A two-dimensional exciton near a dielectric interface in a magnetic field

At the distance d = 1 begins a medium with 1/3 times the permittivity, so v = 1/r + 0.5/√(r² + 4). In excitonic units the relative motion in the continuum plane has H = −½∇² + V, with V = −v + 0.005r² for equal masses and zero pseudomomentum in a field B = 0.2. Enclose E, the third level with angular momentum m = 1.

Bounds are rounded outwards (lower ones down, upper ones up), and coefficients so as to lower each tangent and raise the parabola. Gaps and percentages come from the printed numbers.

On radial functions, with measure r dr, H = −½(d²/dr² + (1/r)d/dr) + 0.5/r² + V. Near 0, v ≈ 1/r + 0.25, and far out v ≈ 1.5/r − 1/r³. Since V ≥ −1.5/r, the Coulomb level with two nodes, n = 7/2, gives E ≥ −1.5²/(2·3.5²) = −9/98. V is convex in 1/r, so it lies above its tangent at r = 5, 0.3621 − 2.651/r. Hence E ≥ 0.3621 − 2.651²/(2·3.5²) ≥ 0.0752. V is concave in r², so it lies below the parabola −0.3147 + 0.007106r² that touches at r = 7. Its frequency is ω = √0.014212, so E ≤ −0.3147 + 6ω ≤ 0.4006.

Some values, each from the unrounded v:
r | r·v | V | tangent | parabola
0.2 | 1.05 | −5.25 | −12.9 | −0.314
0.6 | 1.14 | −1.90 | −4.06 | −0.312
2 | 1.35 | −0.657 | −0.963 | −0.286
3 | 1.42 | −0.427 | −0.522 | −0.251
5 | 1.46 | −0.168 | −0.168 | −0.137
6 | 1.47 | −0.0657 | −0.0797 | −0.0589
9 | 1.49 | 0.240 | 0.0675 | 0.261
20 | 1.50 | 1.93 | 0.230 | 2.53
30 | 1.50 | 4.45 | 0.274 | 6.08

Temple's E ≥ ⟨H⟩ − variance/(ρ − ⟨H⟩) needs a floor ρ under all but three levels of m = 1. The tangent at r = 5.8, with n = 9/2, gives 0.4959 − 3.374²/(2·4.5²) ≥ 0.2148, which is below E. Counting nodes in a staircase below V gives ρ = 0.486.

Lehmann's and Ritz's bounds from r (1 + (α − 2/3)r)exp(−αr), with a geometric sequence of α chosen afresh in each row. The moments (uncertified) are Ritz's, and the variance is that of the mixture with the highest Temple bound. Gaps are relative to the last ⟨v⟩.
functions | first α | ratio | ⟨r⟩ | ⟨v⟩ | variance | lower | upper | gap/⟨v⟩ | seconds, given the α
3 | 0.63 | 1.2 | 6.56 | 0.398 | 0.022 | 0.18 | 0.31 | 0.37 | 0.03
4 | 0.7 | 1.3 | 6.55 | 0.356 | 0.012 | 0.226 | 0.287 | 0.17 | 0.03
5 | 0.6 | 1.2 | 6.35 | 0.355 | 0.0053 | 0.251 | 0.274 | 0.065 | 0.03
7 | 0.7 | 1.2 | 6.24 | 0.354 | 9.2e-4 | 0.2640 | 0.2676 | 0.010 | 0.04
10 | 0.6 | 1.2 | 6.22 | 0.354 | 1.4e-4 | 0.26630 | 0.26681 | 0.0014 | 0.02
14 | 0.3 | 1.2 | 6.22 | 0.354 | 6.6e-5 | 0.266630 | 0.266727 | 2.7e-4 | 0.05
19 | 0.2 | 1.2 | 6.22 | 0.354 | 4.8e-6 | 0.266694 | 0.266713 | 5.4e-5 | 0.07

So 0.266694 ≤ E ≤ 0.266713. Half of the variance comes from r < 2.1 with three functions, and from r < 7.0 with 19. Relative to ⟨v⟩, the earlier lower bounds fall short of the best upper one by 101% (Coulomb) and 54% (tangent).

Some low levels:
m, level | tangent | parabola | lower | upper
0, 1 | −2.253 | −0.719 | −2.23841 | −2.23840
1, 1 | −0.379 | −0.207 | −0.34268 | −0.34267
0, 2 | −0.379 | −0.0021 | −0.31218 | −0.31217
2, 1 | −0.0938 | −0.0021 | −0.05499 | −0.05496
1, 2 | −0.0938 | 0.1484 | 0.01091 | 0.01092
0, 3 | −0.0938 | 0.2791 | 0.04305 | 0.04307
So 2p lies at least 0.0304 below 2s.